A particle in a polyiamond of 37 triangles

·· ·· ▲A ·· ▲B ▼C ▲D ▼E ▲F
▼G ▲H ▼I ▲J ▼K ▲L ▼M ▲N ··
▲O ▼P ▲Q ▼R ▲S ▼T ▲U ▼V ▲W
▼X ▲Y ▼Z ▲a ▼b ▲c ▼d ▲e ··
·· ▼f ▲g ▼h ▲i ▼j ▲k ·· ··

These equilateral triangles of side 1 are joined along their common edges. Bound the lowest eigenvalue λ₁ of the continuum −∇² with hard walls. Then enclose the next levels.

Bounds are rounded outwards (lower ones down, upper ones up), and the tabulated levels μ are rounded down. Gaps and ratios come from the printed bounds.

The area is 37√3/4, so Faber–Krahn gives λ₁ ≥ 1.134. Along the three lattice directions, chord lengths ℓ are at most (5, 5, 5) in R and S; (5, 5, 4) in J, Q, T and b; (5, 4, 4) in K, L, U, Z, a and c. Each chord costs at least π²/ℓ², |∇ψ|² is 2/3 of the three squared derivatives' sum, and no triangle, listed or not, has a smaller Σ1/ℓ² than the first, so λ₁ ≥ (2π²/3)(1/25 + 1/25 + 1/25) ≥ 0.7895.

Crouzeix–Raviart functions are linear on each triangle and match only at edge midpoints. Their lowest level μ obeys μu = 16u − 4s, where s sums u over the other edges of an edge's two triangles. By Collatz–Wielandt, the largest s/u for any positive u on the 45 inner edges bounds μ from below:

edge | u | s | s/u ≤
AI | 28 | 43 + 61 = 104 | 3.715
BC | 16 | 41 + 18 = 59 | 3.688
BK | 41 | 16 + 69 + 67 = 152 | 3.708
CD | 18 | 16 + 16 + 34 = 66 | 3.667
DE | 16 | 18 + 34 + 5 = 57 | 3.563
DM | 34 | 18 + 16 + 58 + 33 = 125 | 3.677
EF | 5 | 16 | 3.200
GH | 24 | 43 + 46 = 89 | 3.709
HI | 43 | 28 + 24 + 46 + 61 = 159 | 3.698
HP | 46 | 24 + 43 + 35 + 66 = 168 | 3.653
IJ | 61 | 28 + 43 + 69 + 86 = 226 | 3.705
JK | 69 | 41 + 61 + 86 + 67 = 255 | 3.696
JR | 86 | 61 + 69 + 88 + 98 = 316 | 3.675
KL | 67 | 41 + 69 + 58 + 80 = 248 | 3.702
LM | 58 | 34 + 67 + 80 + 33 = 214 | 3.690
LT | 80 | 67 + 58 + 95 + 77 = 297 | 3.713
MN | 33 | 34 + 58 + 28 = 120 | 3.637
NV | 28 | 33 + 50 + 21 = 104 | 3.715
OP | 35 | 46 + 17 + 66 = 129 | 3.686
OX | 17 | 35 + 27 = 62 | 3.648
PQ | 66 | 46 + 35 + 88 + 76 = 245 | 3.713
QR | 88 | 86 + 66 + 76 + 98 = 326 | 3.705
QZ | 76 | 66 + 88 + 55 + 73 = 282 | 3.711
RS | 98 | 86 + 88 + 95 + 95 = 364 | 3.715
ST | 95 | 80 + 98 + 95 + 77 = 350 | 3.685
Sb | 95 | 98 + 95 + 82 + 77 = 352 | 3.706
TU | 77 | 80 + 95 + 50 + 59 = 284 | 3.689
UV | 50 | 28 + 77 + 59 + 21 = 185 | 3.700
Ud | 59 | 77 + 50 + 59 + 32 = 218 | 3.695
VW | 21 | 28 + 50 = 78 | 3.715
XY | 27 | 17 + 55 + 27 = 99 | 3.667
YZ | 55 | 76 + 27 + 27 + 73 = 203 | 3.691
Yf | 27 | 27 + 55 + 15 = 97 | 3.593
Za | 73 | 76 + 55 + 82 + 58 = 271 | 3.713
ab | 82 | 95 + 73 + 58 + 77 = 303 | 3.696
ah | 58 | 73 + 82 + 28 + 31 = 214 | 3.690
bc | 77 | 95 + 82 + 59 + 50 = 286 | 3.715
cd | 59 | 59 + 77 + 50 + 32 = 218 | 3.695
cj | 50 | 77 + 59 + 28 + 21 = 185 | 3.700
de | 32 | 59 + 59 = 118 | 3.688
fg | 15 | 27 + 28 = 55 | 3.667
gh | 28 | 58 + 15 + 31 = 104 | 3.715
hi | 31 | 58 + 28 + 28 = 114 | 3.678
ij | 28 | 50 + 31 + 21 = 102 | 3.643
jk | 21 | 50 + 28 = 78 | 3.715

So μ ≥ 16 − 4×26/7 = 8/7, from AI, NV, RS, VW, bc, gh and jk. Liu's bound 1/λ₁ ≤ 1/μ + (0.1893h)² allows for what such functions miss on triangles of side h. With h = 1 it gives λ₁ ≥ 1.097. From above, take a continuous piecewise linear ψ with these values on the lattice with h = 1/2, where dots lie on the wall:

             ·       ·   ·   ·   ·   ·
           ·   ·   ·   3   3   1   0   ·
 ·   ·   ·   3   ·   6   7   5   ·   ·   ·
   ·   2   6   9  11  12  10   5   ·
     ·   7  12  15  16  14  10   4   ·
   ·   6  13  17  19  18  13   7   2   ·
 ·   4  10  16  19  19  15   9   ·   ·   ·
   ·   6  12  16  17  14   9   3   ·
     ·   6  10  12  11   8   ·   ·   ·
       ·   4   6   6   5   2   ·
         ·   ·   ·   ·   ·   ·   ·

With Σψ² = 6029 and Σψψ′ = 16449 over neighbouring pairs, λ₁ ≤ 32(18087 − 16449)/(18087 + 16449) ≤ 1.518. On finer meshes, the same two methods give:

h | edges | μ | lower | upper | gap/upper | time
1/2 | 201 | 1.3266 | 1.311 | 1.508 | 13% | 20 ms
1/4 | 846 | 1.3728 | 1.368 | 1.443 | 5.2% | 30 ms
1/8 | 3468 | 1.3915 | 1.390 | 1.420 | 2.1% | 80 ms
1/16 | 14040 | 1.399 | 1.398 | 1.411 | 0.92% | 1.6 s (also bounding λ₂ to λ₉)

The finest mesh also proves λ₂ ≥ ρ = 3.1. For a normalized trial state u of energy Λ < ρ and a field σ with div σ = −Λu, let η² = ∫|σ − ∇u|². Lehmann–Goerisch gives 1/λ₁ ≤ 1/Λ + ρη²/(Λ²(ρ − Λ)).

degree | triangles | η² | lower | upper Λ | gap/upper | time
2 | 148 | 0.022 | 1.380 | 1.4204 | 2.8% | 20 ms
4 | 148 | 0.0058 | 1.397 | 1.4085 | 0.82% | 30 ms
2 | 276, graded | 0.00293 | 1.4020 | 1.40741 | 0.38% | 30 ms
4 | 404, graded | 2.7×10⁻⁵ | 1.404829 | 1.404879 | 0.0036% | 80 ms

With λ₆ ≥ 7.28 and five trial states of degree 4, the matrix form of the same bound gives:

level | Liu, h = 1/16 | lower | upper | upper over λ₁'s
2 | 3.102 | 3.11003 | 3.11015 | 2.21
3 | 3.824 | 3.84420 | 3.84457 | 2.74
4 | 5.396 | 5.41213 | 5.41256 | 3.85
5 | 6.364 | 6.3913 | 6.3931 | 4.55